Temple's inequality by Wick ordering in two dimensions

(a) A particle in two dimensions has H = −∇² + V with V = x⁴/5 − x³y/2 + 2y⁴ + x²y/2 + x² + y² (ħ²/2m = 1). E₀ is its lowest energy. Enclose E₀ from the mean and variance of H in a Gaussian.
(b) As in (a), with V = x⁴/5 − x³y/2 + 2y⁴ + x²y/2 + x² + 4y².

Bounds are rounded outwards (lower ones down, upper ones up), and energy variances are rounded up. Gaps and percentages come from the rounded numbers as printed.

(a) The ground state is unchanged by every reversal of coordinates that keeps V; let E₁ be the next such level. With V₀ = 16x²/25 + 36y²/25,
  V − V₀ = (1/5)(x² − 5xy/4 − 15y²/8 + 11/40)² + (83/64)(−30xy/83 + y² − 187/2075)² + (89/332)(xy + 83x/89 + 44/445)² + (3/178)(x − 22/15)² − 121/1875
V₀'s first such excited state is the one that grows as x times its Gaussian, at 4/5 + 6/5 + 8/5 = 18/5, so E₁ ≥ 18/5 − 121/1875 > 7/2 = ρ. If E₁ ≥ ρ, then (H − E₀)(H − ρ) ≥ 0, so a state of mean energy η < ρ and variance σ² gives Temple's bounds η − σ²/(ρ − η) ≤ E₀ ≤ η.

If a Gaussian φ² gives x the variance α, the Wick powers :x²: = x² − α, :x³: = x³ − 3αx and :x⁴: = x⁴ − 6αx² + 3α² are orthogonal, with ⟨(:xⁿ:)²⟩ = n!αⁿ. Mixed powers are their products. In them, the constant term of Hφ/φ is η and the rest gives σ².

Take φ = e^(−x²/2 − y²), with variances (1/2, 1/4). Then
  Hφ/φ = x⁴/5 − x³y/2 + 2y⁴ + x²y/2 − 3y² + 3
    = (1/5):x⁴: − (1/2):x³y: + 2:y⁴: + (1/2):x²y: + (3/5):x²: − (3/4):xy: + (1/4):y: + 111/40
  σ² = (1/5)²(3/2) + (1/2)²(3/16) + 2²(3/32) + (1/2)²(1/8) + (3/5)²(1/2) + (3/4)²(1/8) + (1/4)²(1/4) ≤ 0.78
with 48% of that from :y⁴:. So η = 111/40 and E₀ ≥ 111/40 − 0.78/(7/2 − 111/40) = 1971/1160 > 1.699.

Take φ = e^(−2x²/3 − y²), with variances (3/8, 1/4). Then
  Hφ/φ = x⁴/5 − x³y/2 + 2y⁴ + x²y/2 − 7x²/9 − 3y² + 10/3
    = (1/5):x⁴: − (1/2):x³y: + 2:y⁴: + (1/2):x²y: − (59/180):x²: − (9/16):xy: + (3/16):y: + 2641/960
  σ² = (1/5)²(243/512) + (1/2)²(81/1024) + 2²(3/32) + (1/2)²(9/128) + (59/180)²(9/32) + (9/16)²(3/32) + (3/16)²(1/4) ≤ 0.501
with 75% of that from :y⁴:. So η = 2641/960 and E₀ ≥ 2641/960 − 0.501/(7/2 − 2641/960) > 2.082.

So 2.082 ≤ E₀ ≤ 2.752, a gap of 25% of the zero-point energy. Numerically (uncertified) E₀ ≈ 2.7117. On the same scale the lower bounds 1.699 and 2.082 miss it by 37% and 23%, and the upper bounds 2.775 and 2.752 by 2.3% and 1.5%.

(b) With V₀ = x² + 25y²/9,
  V − V₀ = (1/5)(x² − 5xy/4 − 5y²/3 + 5y/4)² + (13/9)(−15xy/52 + y² + 15y/52 − 1/26)² + (73/312)(xy + 135y/73 − 5/73)² + (22/219)(y + 5/11)² − 19/792
V₀'s first such excited state is the one that grows as x times its Gaussian, at 1 + 5/3 + 2 = 14/3, so E₁ ≥ 14/3 − 19/792 > 23/5 = ρ.

Take φ = e^(−x²/2 − 3y²/2), with variances (1/2, 1/6). Then
  Hφ/φ = x⁴/5 − x³y/2 + 2y⁴ + x²y/2 − 5y² + 4
    = (1/5):x⁴: − (1/2):x³y: + 2:y⁴: + (1/2):x²y: + (3/5):x²: − (3/4):xy: − 3:y²: + (1/4):y: + 209/60
  σ² = (1/5)²(3/2) + (1/2)²(1/8) + 2²(1/54) + (1/2)²(1/12) + (3/5)²(1/2) + (3/4)²(1/12) + 3²(1/18) + (1/4)²(1/6) ≤ 0.924
with 54% of that from :y²:. So η = 209/60 and E₀ ≥ 209/60 − 0.924/(23/5 − 209/60) = 53383/20100 > 2.655.

Take φ = e^(−2x²/3 − 4y²/3), with variances (3/8, 3/16). Then
  Hφ/φ = x⁴/5 − x³y/2 + 2y⁴ + x²y/2 − 7x²/9 − 28y²/9 + 4
    = (1/5):x⁴: − (1/2):x³y: + 2:y⁴: + (1/2):x²y: − (59/180):x²: − (9/16):xy: − (31/36):y²: + (3/16):y: + 2189/640
  σ² = (1/5)²(243/512) + (1/2)²(243/4096) + 2²(243/8192) + (1/2)²(27/512) + (59/180)²(9/32) + (9/16)²(9/128) + (31/36)²(9/128) + (3/16)²(3/16) ≤ 0.277
with 43% of that from :y⁴:. So η = 2189/640 and E₀ ≥ 2189/640 − 0.277/(23/5 − 2189/640) > 3.185.

So 3.185 ≤ E₀ ≤ 3.421, a gap of 7.0% of the zero-point energy. Numerically (uncertified) E₀ ≈ 3.3931. On the same scale the lower bounds 2.655 and 3.185 miss it by 22% and 6.1%, and the upper bounds 3.484 and 3.421 by 2.7% and 0.82%.